Heisenberg network of six spins with a staggered mode

With Pauli matrices X, Y, Z, and no cut-off on the quanta, whose energy is the unit,
H = h + a†a + gV(a + a†), g = 0.4,
h = 0.5(Z₁ + Z₂ + Z₃ + Z₄ + Z₅ + Z₆) + 0.25(X₁X₂ + Y₁Y₂ + Z₁Z₂ + X₁X₄ + Y₁Y₄ + Z₁Z₄ + X₂X₃ + Y₂Y₃ + Z₂Z₃ + X₂X₄ + Y₂Y₄ + Z₂Z₄ + X₂X₅ + Y₂Y₅ + Z₂Z₅ + X₂X₆ + Y₂Y₆ + Z₂Z₆ + X₃X₄ + Y₃Y₄ + Z₃Z₄ + X₃X₅ + Y₃Y₅ + Z₃Z₅ + X₄X₅ + Y₄Y₅ + Z₄Z₅ + X₄X₆ + Y₄Y₆ + Z₄Z₆ + X₅X₆ + Y₅Y₆ + Z₅Z₆),
V = Z₁ − Z₂ + Z₃ − Z₄ + Z₅ + Z₆.
Enclose the lowest energy E.

Bounds, which may include a small safety margin, are rounded outwards (lower ones down, upper ones up). Gaps come from the printed numbers.

h has the lowest level −3.250. With |A|² = A†A, dropping |a + gV|² leaves h − 0.16V² ≥ −8.296, where
V² = 6 − 2(Z₁Z₂ − Z₁Z₃ + Z₁Z₄ − Z₁Z₅ − Z₁Z₆ + Z₂Z₃ − Z₂Z₄ + Z₂Z₅ + Z₂Z₆ + Z₃Z₄ − Z₃Z₅ − Z₃Z₆ + Z₄Z₅ + Z₄Z₆ − Z₅Z₆).
The bound ignores the commutators
C = [h, V] = i(X₁Y₂ − Y₁X₂ + X₁Y₄ − Y₁X₄ − X₂Y₃ + Y₂X₃ − X₂Y₅ + Y₂X₅ − X₂Y₆ + Y₂X₆ + X₃Y₄ − Y₃X₄ − X₄Y₅ + Y₄X₅ − X₄Y₆ + Y₄X₆),
D = [V, C] = −4(X₁X₂ + Y₁Y₂ + X₁X₄ + Y₁Y₄ + X₂X₃ + Y₂Y₃ + X₂X₅ + Y₂Y₅ + X₂X₆ + Y₂Y₆ + X₃X₄ + Y₃Y₄ + X₄X₅ + Y₄Y₅ + X₄X₆ + Y₄Y₆),
C†C = 16 − 2(Z₁Z₂ + Z₁Z₄ + Z₂Z₃ + Z₂Z₅ + Z₂Z₆ + Z₃Z₄ + Z₄Z₅ + Z₄Z₆) + 4(X₁X₃ + Y₁Y₃ + X₁X₅ + Y₁Y₅ + X₁X₆ + Y₁Y₆ + X₃X₅ + Y₃Y₅ + X₃X₆ + Y₃Y₆ + X₅X₆ + Y₅Y₆) + 8(X₂X₄ + Y₂Y₄) − 2(X₁X₂Y₃Y₄ + X₁Y₂Y₃X₄ + Y₁X₂X₃Y₄ + Y₁Y₂X₃X₄ + X₁X₂Y₄Y₅ + X₁Y₂X₄Y₅ + Y₁X₂Y₄X₅ + Y₁Y₂X₄X₅ + X₁X₂Y₄Y₆ + X₁Y₂X₄Y₆ + Y₁X₂Y₄X₆ + Y₁Y₂X₄X₆ + X₂X₃Y₄Y₅ + X₂Y₃Y₄X₅ + Y₂X₃X₄Y₅ + Y₂Y₃X₄X₅ + X₂X₃Y₄Y₆ + X₂Y₃Y₄X₆ + Y₂X₃X₄Y₆ + Y₂Y₃X₄X₆ + X₂Y₄X₅Y₆ + X₂Y₄Y₅X₆ + Y₂X₄X₅Y₆ + Y₂X₄Y₅X₆) + 4(X₁Y₂X₃Y₄ + Y₁X₂Y₃X₄ + X₁Y₂Y₄X₅ + Y₁X₂X₄Y₅ + X₁Y₂Y₄X₆ + Y₁X₂X₄Y₆ + X₂Y₃X₄Y₅ + Y₂X₃Y₄X₅ + X₂Y₃X₄Y₆ + Y₂X₃Y₄X₆ + X₂X₄Y₅Y₆ + Y₂Y₄X₅X₆).

Eigenstates have ⟨[H, Va]⟩ = ⟨(C − V)a − gV²⟩ = 0. Adding cg times this and its adjoint turns the square into |a + g(1 − c)V − gcC|², and leaves h − g²[(1 + c²)V² − c(1 − c)D + c²C†C]. Its lowest level, a lower bound on E for any c, is at least −8.272 at c = 0.02, −8.264 at 0.03, −8.256 at 0.05, −8.285 at 0.1 and −8.382 at 0.15 (near the best of eleven values tried, 20 ms in all). For c = 0.05 the operator is
h − 0.1604V² + 0.0076D − 0.0004C†C.

The adiabatic bound works with the coordinate q = (a + a†)/2 instead. The zero-point energy of an oscillator of frequency κ gives a†a ≥ (1 − κ²)q² − (1 − κ)/2, and what is left can be minimized at each q. The lowest level of h + 0.8qV is concave in q, so it lies above its chords, and its slope is at most 4.8 in size. At q = −2.8, −2.4, …, 2.8 it is at least −13.872, −11.976, −10.088, −8.21, −6.351, −4.585, −3.453, −3.251, −4.776, −6.525, −8.351, −10.21, −12.088, −13.976, −15.872. With κ = 0.05 the worst piece is −2.648 − 4.72q + 0.9975q² − 0.475, at q ≈ 2.366, so E ≥ −8.707. A finer and wider grid gives −8.707 at κ = 0.05, and a coherent state at q = 2.4 gives E ≤ −8.215.

Ritz gives −4.763 with 1 quantum, −5.786 with 2, −7.010 with 4, −7.987 with 8 and −8.22207 with 16. From below, E ≥ x if every 64×64 pivot Fₙ = h + n − x − (n + 1)g²VFₙ₊₁⁻¹V is positive, where a completed square shows Fₙ ≥ n/2 for large n. With that and Ritz at 45 quanta, E is in [−8.2226959, −8.2226958] (0.1 s). Relative to the shift from h's level (≈ 4.97) the gaps are 1.5% (square), 0.67% (commutator) and 9.7% (adiabatic).

uncertified means | h | V² | D | C†C
lowest level at c = 0 | −2.75 | 34.68 | 9.27 | 30.36
at c = 0.05 | −2.69 | 35.00 | 8.07 | 30.85
Ritz state, with ⟨a†a⟩ ≈ 5.6 | −2.63 | 35.26 | 6.82 | 31.87

As g varies, with the lower bounds on the left:
g | square | commutator (c) | adiabatic (κ) | E | coherent state
0.1 | −3.493 | −3.472 (0.15) | −3.753 (0.55) | [−3.452, −3.451] | −3.433
0.2 | −4.326 | −4.278 (0.1) | −4.658 (0.2) | [−4.231, −4.230] | −4.207
0.3 | −5.913 | −5.866 (0.1) | −6.289 (0.1) | [−5.820, −5.819] | −5.806
0.4 | −8.296 | −8.256 (0.05) | −8.707 (0.05) | [−8.223, −8.222] | −8.215
0.6 | −15.359 | −15.335 (0.03) | −15.814 (0) | [−15.316, −15.315] | −15.306
0.8 | −25.380 | −25.365 (0.02) | −25.852 (0) | [−25.352, −25.351] | −25.349